Ising model on the oblique lattice, with J₁, J₂, J₃, J₅, J₆ and J₇

The infinite oblique lattice consists of the integer points (x, y), with metric R² = 3x² + 2xy + 4y². Each site has a spin σ = ±1, and H = Σ J σᵢσⱼ, counting each pair once, with couplings labelled by symmetry class.

class | R² | example | pairs per site
1 | 3 | (0,0) to (1,0) | 1
2 | 4 | (0,0) to (0,1) | 1
3 | 5 | (1,0) to (0,1) | 1
5 | 12 | (2,0) to (0,1), no site at its midpoint | 1
6 | 15 | (1,0) to (0,2) | 1
7 | 16 | (0,0) to (0,2) | 1

Bound the ground-state energy per site, E₀, for (J₁, J₂, J₃, J₅, J₆, J₇) = (−3, −1, 3, 2, 1, 2), (−6, −1, 3, 1, 1, 1), (20, −11, −16, −5, 17, 13), (5, −4, 1, 3, 1, 2) and (8, 6, 1, −5, 2, 3).

With spatial averages C = ⟨σᵢσⱼ⟩, the energy per site is E = J₁C₁ + J₂C₂ + J₃C₃ + J₅C₅ + J₆C₆ + J₇C₇. An inequality that holds in every state of a small cluster can be averaged over all the cluster's symmetry images. That makes it a linear constraint on these moments in any configuration, periodic or not. Below, a, b, c, … are the values on a cluster's sites, in order, and brackets give the classes of their pairs. Each step adds a constraint that the last optimum violates, and minimizes E again. The steps were picked from a wider search, with the final certificate known.

For (−3, −1, 3, 2, 1, 2), E = −3C₁ − C₂ + 3C₃ + 2C₅ + C₆ + 2C₇. Term by term, E ≥ −12 at the moments (C₁, C₂, C₃, C₅, C₆, C₇) = (1, 1, −1, −1, −1, −1).
On the triangle a (0,0), b (1,0), c (0,1) [ab in class 1; ac in 2; bc in 3], ⟨(b+c−a)²⟩ = 3 − 2C₁ − 2C₂ + 2C₃ ≥ 1, as the sum is odd, so L₁ = 1 − C₁ − C₂ + C₃ ≥ 0. It was −2 at the last optimum; now linear programming gives E ≥ −10 at (1, −1, −1, −1, −1, −1).
On the triangle a (1,0), b (0,1), c (0,2) [bc in 2; ab in 3; ac in 6], (a+b+c)² ≥ 1 gives L₂ = 1 + C₂ + C₃ + C₆ ≥ 0. It was −2; now E ≥ −8 at (1, 0, 0, −1, −1, −1).
On (1,0), (2,0), (0,1) [ab in 1; ac in 3; bc in 5], (b+c−a)² ≥ 1 gives L₃ = 1 − C₁ − C₃ + C₅ ≥ 0. It was −1, but (1, −1, −1, −1, 1, −1) still reaches −8.
On (0,0), (0,1), (0,2) [ab, bc in 2; ac in 7], (a+b+c)² ≥ 1 gives L₄ = 1 + 2C₂ + C₇ ≥ 0. It was −2; now E ≥ −15/2 at (1/2, 0, −1/2, −1, −1/2, −1).
The certificate is E + 15/2 = (5/2)L₁ + L₂ + (1/2)L₃ + (1/4)L₄ + (3/2)(1 + C₅) + (7/4)(1 + C₇), in which no term is negative. From above, a search of periodic cells suggests σ = −1 only where x − 2y ≡ 0, 1, 2, 3 mod 8 (8-site cell). Per cell 2 of 8, 4 of 8, 6 of 8, 8 of 8, 6 of 8 and 8 of 8 pairs are antiparallel, which matches the optimum, so E₀ = −15/2.
Relative to the ordering energy (a uniformly random configuration’s energy minus this one’s), 15/2, the gap went 60%, 33%, 6.7%, 6.7%, 0, and dropping one constraint reopens it to 60% (L₁), 6.7% (L₂), 6.7% (L₃) or 6.7% (L₄). For general couplings the multipliers are (J₃ − J₁ − J₆)/2 on L₁, J₆ on L₂, (J₆ − J₁ − J₃)/2 on L₃, (2J₂ + J₃ − J₁ − 3J₆)/4 on L₄, (J₁ + J₃ + 2J₅ − J₆)/2 on (1 + C₅) and (J₁ − 2J₂ − J₃ + 3J₆ + 4J₇)/4 on (1 + C₇). Varying J₃ alone, the proof holds for 2 ≤ J₃ ≤ 4.

For (−6, −1, 3, 1, 1, 1), E = −6C₁ − C₂ + 3C₃ + C₅ + C₆ + C₇. With L₁ to L₄, E ≥ −8 at (1, 0, 0, 0, −1, −1).
The certificate is E + 8 = 3L₁ + L₂ + L₃ + (1/2)L₄ + 2(1 − C₁) + (1/2)(1 + C₇). Take σ = −1 only where y ≡ 0, 1 mod 4 (4-site cell). Per cell 0 of 4, 2 of 4, 2 of 4, 2 of 4, 4 of 4 and 4 of 4 pairs are antiparallel, which matches the optimum, so E₀ = −8.
Relative to the ordering energy, 8, dropping one constraint reopens the gap to 63% (L₁), 13% (L₂), 13% (L₃) or 13% (L₄). As C₅ = L₁ + L₃ + (1/2)L₄ − 2(1 − C₁) − (1/2)(1 + C₇), any configuration within ε of E₀ has −ε ≤ C₅ ≤ ε.

For (20, −11, −16, −5, 17, 13), E = 20C₁ − 11C₂ − 16C₃ − 5C₅ + 17C₆ + 13C₇. With L₁ to L₄, E ≥ −82 at (−1, 1, 1, 1, −1, −1).
On (0,0), (1,0), (0,2) [ab in 1; bc in 6; ac in 7], (a+b+c)² ≥ 1 gives L₅ = 1 + C₁ + C₆ + C₇ ≥ 0. It was −2; now E ≥ −56 at (−1, 1, 1, 1, −1, 1).
On the sites of L₁, (a+b−c)² ≥ 1 gives L₆ = 1 + C₁ − C₂ − C₃ ≥ 0. It was −2; now E ≥ −42 at (1, 1, 1, 1, −1, −1).
On the sites of L₂, (a−b+c)² ≥ 1 gives L₇ = 1 − C₂ − C₃ + C₆ ≥ 0. It was −2; now E ≥ −34 at (−1, −1, 1, 1, −1, 1).
On the sites of L₃, (a+b−c)² ≥ 1 gives L₈ = 1 + C₁ − C₃ − C₅ ≥ 0. It was −2; now E ≥ −29 at (0, 1, 0, 1, 0, −1).
The certificate is E + 29 = (21/2)L₅ + (9/2)L₆ + (13/2)L₇ + 5L₈ + (5/2)(1 + C₇). Take σ = −1 only where x + y ≡ 0, 1 mod 4 (4-site cell). Per cell 2 of 4, 2 of 4, 0 of 4, 2 of 4, 2 of 4 and 4 of 4 pairs are antiparallel, and the moments are (0, 0, 1, 0, 0, −1), so E₀ = −29.
Relative to the ordering energy, 29, the gap went 183%, 93%, 45%, 17%, 0, and dropping one constraint reopens it to 72% (L₅), 31% (L₆), 45% (L₇) or 17% (L₈). The simpler choice of σ = −1 only where x ≡ 0 mod 2 (2-site cell) has moments (−1, 1, −1, 1, −1, 1), so the certificate's nonzero term is 1 + C₇ = 2, and it lies (5/2)·2 = 5 above the lower bound.

For (5, −4, 1, 3, 1, 2), E = 5C₁ − 4C₂ + C₃ + 3C₅ + C₆ + 2C₇. With L₁ to L₈, E ≥ −14 at (−1, 1, −1, −1, 1, −1).
On the sites of L₄, (a−b+c)² ≥ 1 gives L₉ = 1 − 2C₂ + C₇ ≥ 0. It was −2; now E ≥ −12 at (−1, 1, −1, −1, −1, 1).
On the sites of L₃, (a+b+c)² ≥ 1 gives L₁₀ = 1 + C₁ + C₃ + C₅ ≥ 0. It was −2; now E ≥ −20/3 at (−1/3, 1/3, 1/3, −1, −1/3, −1/3).
On (2,0), (0,1), (1,2) [bc in a further class 4, with R² = 9; ab in 5; ac in 6], (a+b+c)² ≥ 1 gives 1 + C₅ + C₆ + C₄ ≥ 0. On a (0,0), b (1,0), c (0,1), d (1,1), e (0,2) [ab, cd in 1; ac, bd, ce in 2; bc, de in 3; ad in 4; be in 6; ae in 7], ⟨(a+b−c−d+e)²⟩ = 5 + 4C₁ − 6C₂ − 4C₃ + 2C₆ + 2C₇ − 2C₄ ≥ 1, so 2 + 2C₁ − 3C₂ − 2C₃ + C₆ + C₇ − C₄ ≥ 0. Adding these two cancels C₄ and leaves L₁₁ = 3 + 2C₁ − 3C₂ − 2C₃ + C₅ + 2C₆ + C₇ ≥ 0. It was −4/3; now E ≥ −13/2 at (−1/2, 0, 1/2, −1, 1/2, −1).
The certificate is E + 13/2 = (3/4)L₅ + (11/8)L₆ + (9/8)L₉ + (21/8)L₁₀ + (1/8)L₁₁ + (1/4)(1 + C₅). Take σ = −1 only where x − 2y ≡ 0, 1, 3, 6 mod 8 (8-site cell). Per cell 6 of 8, 4 of 8, 2 of 8, 8 of 8, 2 of 8 and 8 of 8 pairs are antiparallel, which matches the optimum, so E₀ = −13/2.
Relative to the ordering energy, 13/2, the gap went 115%, 85%, 2.6%, 0, and dropping one constraint reopens it to 7.7% (L₅), 13% (L₆), 31% (L₉), 72% (L₁₀) or 2.6% (L₁₁). For general couplings the multipliers are (J₁ + 2J₂ − J₃ − J₆ + 4J₇)/4 on L₅, (5J₁ + 2J₂ − 5J₃ − 9J₆ + 4J₇)/8 on L₆, (J₃ + 4J₇ − J₁ − 2J₂ − 3J₆)/8 on L₉, (3J₁ − 2J₂ + 5J₃ + J₆ − 4J₇)/8 on L₁₀, (J₃ + 5J₆ − J₁ − 2J₂ − 4J₇)/8 on L₁₁ and (2J₂ + 4J₅ + 4J₇ − J₁ − 3J₃ − 3J₆)/4 on (1 + C₅). Varying J₅ alone, the proof holds for J₅ ≥ 11/4. Below 11/4 the structure is beaten by σ = −1 only where x ≡ 0 mod 2 (2-site cell), with moments (−1, 1, −1, 1, −1, 1).

For (8, 6, 1, −5, 2, 3), E = 8C₁ + 6C₂ + C₃ − 5C₅ + 2C₆ + 3C₇. With L₁ to L₁₁, E ≥ −49/3 at (−1, −1/3, −1, 1, 1/3, −1/3).
On the sites of L₁, (a+b+c)² ≥ 1 gives L₁₂ = 1 + C₁ + C₂ + C₃ ≥ 0. It was −4/3; now E ≥ −35/3 at (−1/3, −1/3, −1/3, 1, −1/3, −1/3).
On (2,0), (0,1), (1,2) [bc in 4; ab in 5; ac in 6], (a−b+c)² ≥ 1 gives 1 − C₅ + C₆ − C₄ ≥ 0. On a (0,0), b (1,0), c (0,1), d (1,1), e (0,2) [ab, cd in 1; ac, bd, ce in 2; bc, de in 3; ad in 4; be in 6; ae in 7], ⟨(a+b+c+d+e)²⟩ = 5 + 4C₁ + 6C₂ + 4C₃ + 2C₆ + 2C₇ + 2C₄ ≥ 1, so 2 + 2C₁ + 3C₂ + 2C₃ + C₆ + C₇ + C₄ ≥ 0. Adding these two cancels C₄ and leaves L₁₃ = 3 + 2C₁ + 3C₂ + 2C₃ − C₅ + 2C₆ + C₇ ≥ 0. It was −4/3; now E ≥ −23/2 at (−1/2, 0, −1/2, 1, 1/2, −1).
The certificate is E + 23/2 = (1/4)L₄ + (7/2)L₈ + (5/2)L₁₂ + L₁₃ + (1/2)(1 − C₅) + (7/4)(1 + C₇). Take σ = −1 only where x + 2y ≡ 0, 1, 3, 6 mod 8 (8-site cell). Per cell 6 of 8, 4 of 8, 6 of 8, 0 of 8, 2 of 8 and 8 of 8 pairs are antiparallel, which matches the optimum, so E₀ = −23/2.
Relative to the ordering energy, 23/2, the gap went 42%, 1.4%, 0, and dropping one constraint reopens it to 4.3% (L₄), 30% (L₈), 13% (L₁₂) or 1.4% (L₁₃). As C₂ = (1/2)L₄ − (1/2)(1 + C₇), any configuration within ε of E₀ has −(2/7)ε ≤ C₂ ≤ 2ε.

The searches whose results were kept took 0.5 s.